Consistent marginals for the spin-½ Heisenberg branched chain

Each cell n ∈ ℤ has spins aₙ, bₙ and cₙ of length ½ (ħ = 1), and

H = Σₙ [aₙ·cₙ + cₙ·aₙ₊₁ + 0.5 aₙ·bₙ].

Bound the ground-state energy per cell, e, by requiring a cluster's density matrix to look translation invariant.

Gaps and percentages come from the printed, rounded numbers, unless stated otherwise.

On the consecutive sites b₁, c₁, a₂, b₂, c₂ (written b₁…c₂), sharing each term equally among its copies gives

K = a₂·c₂ + c₁·a₂ + (1/2) a₂·b₂,

whose translates add up to H. The sectors of K begin at −(3 + 4√2)/8 ≈ −1.08211 for total spin ½ (5 multiplets), −(3 + 4√2)/8 ≈ −1.08211 for 3/2 (4) and 0.625 for 5/2 (1). So e ≥ −1.08211 (bounds are verified and rounded outwards). Averaged over translations, the true state has the same reduced density matrix (marginal) on b₁c₁ and b₂c₂, and minimizing ⟨K⟩ under that condition raises the bound to −1.07500. To see what matters, each row below requires one more operator to have the same mean on all its copies in the cluster. Each was picked for its gain and simplicity, from up to 13 tried at that step.

operator | copies' means in the previous optimal density matrix | e ≥ | part of the full gain so far
bₙ·cₙ | −0.09, 0.23 | −1.07500 | 100%

The multipliers of these conditions add terms that cancel between translates. Rounded, they give the certificate

K′ = a₂·c₂ + c₁·a₂ + 0.5 a₂·b₂ − 0.25 b₁·c₁ + 0.25 b₂·c₂.

For total spin 3/2, with b₁ + c₁, b₁ + c₁ + a₂ and b₁ + c₁ + a₂ + b₂ of lengths (0, ½, 1), (1, ½, 1), (1, 3/2, 1) or (1, 3/2, 2), the matrix is [[5/8, √3/4, 0, 0], [√3/4, −5/8, √2/4, √30/12], [0, √2/4, 5/32, −√15/96], [0, √30/12, −√15/96, −5/32]]. The sectors of K′ begin at −1.050 for total spin ½, −1.07541 for 3/2 and 0.625 for 5/2. So e ≥ −1.07541. The last row's −1.07500 uses the multipliers before rounding, in a separate certificate.

On a₁…c₂, equal shares give −1.1036, and equal marginals on a₁b₁c₁ and a₂b₂c₂ give −1.0553.

operator | copies' means in the previous optimal density matrix | e ≥ | part of the full gain so far | lost if only this row is dropped (from unrounded values)
aₙ·bₙ | −0.54, −0.20 | −1.0793 | 50% | 91%
bₙ·cₙ | 0.15, 0.24 | −1.0615 | 87% | 32%
aₙ·cₙ | −0.48, −0.39 | −1.0553 | 100% | 13%

Rounded, the multipliers of these conditions give

K″ = 0.25 a₁·c₁ + 0.75 a₂·c₂ + c₁·a₂ + 0.5 a₂·b₂ − 0.25 b₁·c₁ + 0.25 b₂·c₂.

The sectors of K″ begin at −1.031 for total spin 0, −1.05624 for 1, −0.916 for 2 and 0.625 for 3. So e ≥ −1.0563. The last row's −1.0553 uses the multipliers before rounding, in a separate certificate.

Matrix-product states of bond dimension χ give e ≤ −0.978 (χ = 2), −0.9936 (χ = 4) and −0.9942 (χ = 8 to 32). The best product state found has −0.6250, so the correlation energy is about 0.3692. The table's three lower bounds impose no condition, equal means for the terms of H, and equal marginals. The gap from the third to −0.9942 is given relative to the correlation energy.

best cluster tried of each length | states | no condition | terms of H | marginals | gap | time
c₁…c₂ | 16 | −1.08211 | −1.08211 | −1.08211 | 24% | 0.01 s
b₁…c₂ | 32 | −1.08211 | −1.08211 | −1.07500 | 22% | 0.01 s
a₁…c₂ | 64 | −1.1036 | −1.071 | −1.0553 | 17% | 0.03 s
c₁…c₃ | 128 | −1.048 | −1.029 | −1.013 | 5.1% | 0.03 s
b₁…c₃ | 256 | −1.048 | −1.029 | −1.009 | 4.0% | 0.04 s
a₁…c₃ | 512 | −1.063 | −1.025 | −1.009 | 4.0% | 0.1 s
c₁…c₄ | 1024 | −1.032 | −1.013 | −0.9995 | 1.4% | 0.2 s
b₁…c₄ | 2048 | −1.032 | −1.013 | −0.9983 | 1.1% | 0.9 s
a₁…c₄ | 4096 | −1.045 | −1.011 | −0.9983 | 1.1% | 6 s

Hence −0.9983 ≤ e ≤ −0.9942. The lower bound comes from the marginals on b₁…c₄, by a separate certificate that is not printed. On a₁…c₄, operators outside H close 76% of the gap left at −1.011.

uncertified mean | optimum on 5 spins | on 12 | trial state
aₙ·cₙ | −0.522 | −0.420 | −0.414
cₙ·aₙ₊₁ | −0.443 | −0.420 | −0.414
aₙ·bₙ | −0.221 | −0.315 | −0.331
bₙ·cₙ | 0.206 | 0.199 | 0.205

With coefficient g on O = aₙ·bₙ, equal marginals within c₁…c₄ and freshly optimized trial states with χ ≤ 16 give:

g | e ≥ | e ≤ | product state | gap | ⟨O⟩ at the optimum | in the trial state
0.25 | −0.936 | −0.924 | −0.563 | 3.3% | −0.183 | −0.226
0.5 | −0.9995 | −0.9942 | −0.6250 | 1.4% | −0.315 | −0.331
0.75 | −1.0902 | −1.0876 | −0.6875 | 0.65% | −0.406 | −0.413
1 | −1.2007 | −1.1994 | −0.7500 | 0.29% | −0.475 | −0.479
1.5 | −1.46452 | −1.46427 | −0.87500 | 0.042% | −0.572 | −0.573